Contact forces on a line: energy bounds for AAB, ABB and AABB with masses 1 : 1

Particles on a continuous line, at zero total momentum, have H = Σpᵢ²/2mᵢ − Σgᵢⱼ δ(xᵢ − xⱼ), with ħ = 1, masses m_A = 1 and m_B = 1, and couplings g_AA = 2, g_AB = 2 and g_BB = 3. Like particles are bosons. Bound the bottom E of the spectrum of AAB, ABB and AABB, and test its stability.

Bounds given as decimals are rounded outwards (lower ones down, upper ones up), and decimal values of ε down. Percentages come from the printed numbers.

Pairs. If the kinetic energy is shared out as Σaᵢⱼpᵢⱼ², with pᵢⱼ conjugate to xᵢ − xⱼ, each attractive pair contributes at least −g²/4a. With μ the reduced mass, the naive a = 1/[2μ(N − 1)], for N particles, drops the pairs' overall motion, and Hall and Post's a = (mᵢ + mⱼ)/(2μΣm) does not. Their optimized version also mixes spectators' momenta into each pᵢⱼ (particles are numbered alphabetically). Percentages are gaps to the best upper bound, relative to its size.
For AAB, the attractive pairs AA and AB get a = (1/2, 1/2) and E ≥ −2 + 2 × (−2) = −6 (50%), or a = (2/3, 2/3) and E ≥ −3/2 + 2 × (−3/2) = −9/2 (13%). Optimizing gained nothing.
For ABB, the attractive pairs AB and BB get a = (1/2, 1/2) and E ≥ 2 × (−2) − 9/2 = −17/2 (53%), or a = (2/3, 2/3) and E ≥ 2 × (−3/2) − 27/8 = −51/8 (15%). With p₁₂ = (p₁ − p₂)/2 − (1/10)p₃ and p₂₃ = (p₂ − p₃)/2, the shares can be a = (0.5859, 0.8125), rounded down, and E ≥ −6.183 (12%).
For AABB, the attractive pairs AA, AB and BB get a = (1/3, 1/3, 1/3) and E ≥ −3 + 4 × (−3) − 27/4 = −87/4 (84%), or a = (1/2, 1/2, 1/2) and E ≥ −2 + 4 × (−2) − 9/2 = −29/2 (22%). With p₁₂ = (p₁ − p₂)/2, p₁₃ = (p₁ − p₃)/2 − (1/30)p₂ − (1/15)p₄ and p₃₄ = (p₃ − p₄)/2, the shares can be a = (0.4672, 0.4682, 0.6482), rounded down, and E ≥ −14.16 (19%).

Orderings. Cut space into the orderings of the particles, and split each contact's g into shares y and y′ for the two orderings that meet there. In one ordering, give the particles numbers u that step up by y from left to right. Completing the squares |∂ᵢΨ + 2mᵢuᵢΨ|², with Σmu shifted to 0, absorbs those shares and leaves the energy ε = −2[Σmu² − (Σmu)²/Σm], so E ≥ min ε. One choice is y = g/2. Another is Barta's, 2mᵢuᵢ = −∂ᵢ ln ψ for ψ = exp(−Σκᵢⱼ|xᵢ − xⱼ|) with κ = μg, and then ε is ψ's local energy. Mirror images are counted together.
For AAB, κ = 1 (AA) and 1 (AB).
ordering | ε for y = g/2 | 2mu from ψ | its ε
AAB | −4 | −2, 0, 2 | −4
ABA | −4 | −2, 0, 2 | −4
The local energy is the same in every ordering, so ψ is the exact ground state.
For ABB, κ = 1 (AB) and 3/2 (BB).
ordering | ε for y = g/2 | 2mu from ψ | its ε
ABB | −19/3 | −2, −1/2, 5/2 | −21/4
BAB | −4 | −5/2, 0, 5/2 | −25/4
Halving is limited by ABB, where u = (0, 1, 5/2) and E ≥ −2[29/4 − (7/2)²/3] = −19/3 (14%). Barta's choice is limited by BAB, and gives E ≥ −25/4 (13%).
For AABB, κ = 1 (AA), 1 (AB) and 3/2 (BB).
ordering | ε for y = g/2 | 2mu from ψ | its ε
AABB | −107/8 | −3, −1, 1/2, 7/2 | −45/4
ABAB | −10 | −3, −3/2, 1, 7/2 | −49/4
ABBA | −29/2 | −3, −3/2, 3/2, 3 | −45/4
BAAB | −10 | −7/2, −1, 1, 7/2 | −53/4
Halving is limited by ABBA, where u = (0, 1, 5/2, 7/2) and E ≥ −2[39/2 − 7²/4] = −29/2 (22%). Barta's choice is limited by BAAB, and gives E ≥ −53/4 (12%).

Best shares. Maximizing min ε, with y + y′ ≥ g at each contact, is a convex problem, whose solution is rounded here. The last column compares its multipliers with the orderings' probabilities in the best one-term trial state, each rounded so that they add up to 1. For ABB:
ordering | y | ε | probability
ABB | 0.822, 1.5 | −5.545 | 0.692 / 0.704
BAB | 1.178, 1.178 | −5.551 | 0.308 / 0.296
So E ≥ −5.551, and with six decimals in y, E ≥ −5.5468 (0.099%, 0.01 s).
For AABB:
ordering | y | ε | probability
AABB | 1, 0.825, 1.5 | −11.87 | 0.345 / 0.353
ABAB | 0.852, 1.175, 1.2 | −11.86 | 0.325 / 0.322
ABBA | 0.8, 1.5, 0.8 | −11.86 | 0.179 / 0.182
BAAB | 1.148, 1, 1.148 | −11.87 | 0.151 / 0.143
So E ≥ −11.87, and with six decimals in y, E ≥ −11.8593 (0.057%, 0.02 s).

Upper bounds. The state exp(−Σ c × gap between neighbours) is continuous if each rate c depends only on the two groups that the gap separates, and an ordering then has weight Π1/c, as does its mirror image.
For ABB, ψ has c = 2 (A|BB) and 5/2 (B|AB), and the weighted mean of its ε gives E ≤ −155/28. Rates (2.1, 2.5) give −5.5387, and a sum of six such terms gives −5.5413 (0.2 s).
For AABB, ψ has c = 3 (A|ABB), 7/2 (B|AAB), 4 (AA|BB) and 9/2 (AB|AB), and the weighted mean of its ε gives E ≤ −11.84. Rates (3.1, 3.5, 4.1, 4.5) give −11.8469, and a sum of six such terms gives −11.8526 (0.7 s).

Result. The same method bounds the fragments, whose energies are the break-up thresholds. For AAB, E = −4. The thresholds obey E(AA) ≥ −1 and E(AB) ≥ −1, so AAB is stable by at least 3.0. For ABB, −5.5468 ≤ E ≤ −5.5413. The thresholds obey E(BB) ≥ −9/4 and E(AB) ≥ −1, so ABB is stable by at least 3.2. For AABB, −11.8593 ≤ E ≤ −11.8526. The thresholds obey E(ABB) ≥ −5.5468, E(AAB) ≥ −4.0000, E(BB) + E(AA) ≥ −3.2500 and E(AB) + E(AB) ≥ −2.0000, so AABB is stable by at least 6.3.